A wire network of eight cells at flux 1/3 per square

· · 1 1 ·
· · 2 2 ·
3 3 4 5 ·
6 · 7 5 8

Equal digits mark the unit squares of one cell, and thin wires follow the cells' outlines. With f = 1/3 flux quanta per square, bound the lowest eigenvalue λ of (−i d/ds − a)², where a is the vector potential along a wire and junctions are Kirchhoff. In a superconductor, λ sets the Little–Parks shift of Tc.

Bounds are rounded outwards (lower ones down, upper ones up). Percentages come from the printed bounds.

From the picture's lower left corner, the junctions are at A(2, 3), B(4, 3), C(2, 2), D(3, 2), E(4, 2), F(0, 1), G(1, 1), H(2, 1), I(3, 1), J(4, 1), K(3, 0), L(4, 0). A ring of length P whose flux is δ from an integer costs at least (2πδ/P)². Share out each wire's kinetic energy among rings:

cells enclosed | wires | P | flux | level | share | share×level ≥
1 | AB AB′ | 6 | 2/3 | π²/81 | 1/2 | 0.0609
2 | AB AC BE CD DE | 6 | 2/3 | π²/81 | 1/2 | 0.0609
3 | CF CH FG GH | 6 | 2/3 | π²/81 | 3/4 | 0.0913
5 | DE DI EJ IK JL KL | 6 | 2/3 | π²/81 | 1/2 | 0.0609
6 | FG FG′ | 4 | 1/3 | π²/36 | 1/4 | 0.0685
7 | HI HK IK | 4 | 1/3 | π²/36 | 1/4 | 0.0685
8 | JL JL′ | 4 | 1/3 | π²/36 | 1/4 | 0.0685
3, 4, 6 | CD CF DI FG′ GH HI | 10 | 4/3 | π²/225 | 1/4 | 0.0109
1, 2, 5, 8 | AB′ AC BE CD DI EJ IK JL′ KL | 14 | 7/3 | π²/441 | 1/4 | 0.0055
1, 2, 4, 5, 7 | AB′ AC BE CH EJ HK JL KL | 12 | 8/3 | π²/324 | 1/4 | 0.0076

No wire's shares may exceed 1 in all, and each wire collects share×level from every ring through it. The phase θ is for later.

wire | cells beside it | ℓ | θ = 2πf∫x dy | share used | cost per probability
AB | 1, 2 | 2 | 0 | 1 | 0.0609 + 0.0609 = 0.1218
AB′ | 1 | 4 | −4π/3 | 1 | 0.0609 + 0.0055 + 0.0076 = 0.0740
AC | 2 | 1 | −4π/3 | 1 | 0.0609 + 0.0055 + 0.0076 = 0.0740
BE | 2 | 1 | −8π/3 | 1 | 0.0609 + 0.0055 + 0.0076 = 0.0740
CD | 2, 4 | 1 | 0 | 1 | 0.0609 + 0.0109 + 0.0055 = 0.0773
CF | 3 | 3 | 0 | 1 | 0.0913 + 0.0109 = 0.1022
CH | 3, 4 | 1 | −4π/3 | 1 | 0.0913 + 0.0076 = 0.0989
DE | 2, 5 | 1 | 0 | 1 | 0.0609 + 0.0609 = 0.1218
DI | 4, 5 | 1 | −2π | 1 | 0.0609 + 0.0109 + 0.0055 = 0.0773
EJ | 5 | 1 | −8π/3 | 1 | 0.0609 + 0.0055 + 0.0076 = 0.0740
FG | 3, 6 | 1 | 0 | 1 | 0.0913 + 0.0685 = 0.1598
FG′ | 6 | 3 | 2π/3 | 1/2 | 0.0685 + 0.0109 = 0.0794
GH | 3 | 1 | 0 | 1 | 0.0913 + 0.0109 = 0.1022
HI | 4, 7 | 1 | 0 | 1/2 | 0.0685 + 0.0109 = 0.0794
HK | 7 | 2 | −4π/3 | 1/2 | 0.0685 + 0.0076 = 0.0761
IK | 5, 7 | 1 | −2π | 1 | 0.0609 + 0.0685 + 0.0055 = 0.1349
JL | 5, 8 | 1 | −8π/3 | 1 | 0.0609 + 0.0685 + 0.0076 = 0.1370
JL′ | 8 | 3 | −10π/3 | 1/2 | 0.0685 + 0.0055 = 0.0740
KL | 5 | 1 | 0 | 1 | 0.0609 + 0.0055 + 0.0076 = 0.0740

The cheapest wire bounds the whole, so λ ≥ 0.0740, set by AB′, AC, BE, EJ, JL′ and KL. From above, London's trial state has constant modulus. If its phase winds (1, 1, 1, 0, 1, 0, 0, 0) times around the cells, its loop currents 2πj obey Kirchhoff's equations, with lengths as resistances and winding − flux as the source:

6j₁ − 2j₂ = 1 − 2/3
−2j₁ + 6j₂ − j₄ − j₅ = 1 − 2/3
6j₃ − j₄ − j₆ = 1 − 2/3
−j₂ − j₃ + 4j₄ − j₅ − j₇ = −1/3
−j₂ − j₄ + 6j₅ − j₇ − j₈ = 1 − 2/3
−j₃ + 4j₆ = −1/3
−j₄ − j₅ + 4j₇ = −1/3
−j₅ + 4j₈ = −1/3

Thus j ≈ (0.0804, 0.0745, 0.0306, −0.0741, 0.0270, −0.0757, −0.0951, −0.0766), and Σj×(right side) ≈ 0.1780. Times 4π², over the total length 30, this gives λ ≤ 0.2343. The windings (0, 1, 1, 0, 1, 0, 0, 0) give the next-lowest value, 0.2732.

Solving on each wire gives an exact count. The levels below k² number Σ⌊kℓ/π⌋ plus the negative pivots of the Hermitian matrix with diagonal Σ cot kℓ and off-diagonals −Σexp(iθ)/sin kℓ.

Here every kℓ is below π, so only the pivots count.

k | pivots, A to L | count
0.46 | 2.50, 1.96, 3.66, 4.67, 2.58, 2.03, 2.35, 2.30, 2.40, 1.87, 2.94, 0.0096 | 0
0.4601 | 2.50, 1.96, 3.66, 4.67, 2.58, 2.03, 2.35, 2.29, 2.40, 1.87, 2.93, −0.0044 | 1

The count gives 0.211600 ≤ λ ≤ 0.211693. The rings reach 35% of that upper bound, and London's exceeds it by 11%.

The three methods at this and other fields:

flux f | rings' bound, best shares | λ | London's bound | windings
1/12 | 0.0358 | 0.0716 to 0.0717 | 0.0753 | (0, 0, 0, 0, 0, 0, 0, 0)
1/6 | 0.0846 | 0.162 to 0.163 | 0.213 | (0, 1, 0, 0, 0, 0, 0, 0)
1/4 | 0.113 | 0.201 to 0.202 | 0.233 | (1, 0, 1, 0, 1, 0, 0, 0)
1/3 | 0.0741 | 0.211600 to 0.211693 | 0.235 | (1, 1, 1, 0, 1, 0, 0, 0)
5/12 | 0.0523 | 0.135 to 0.136 | 0.271 | (1, 1, 1, 0, 1, 0, 1, 0)
1/2 | 0.0521 | 0.100 to 0.101 | 0.302 | (1, 1, 1, 0, 1, 1, 1, 1)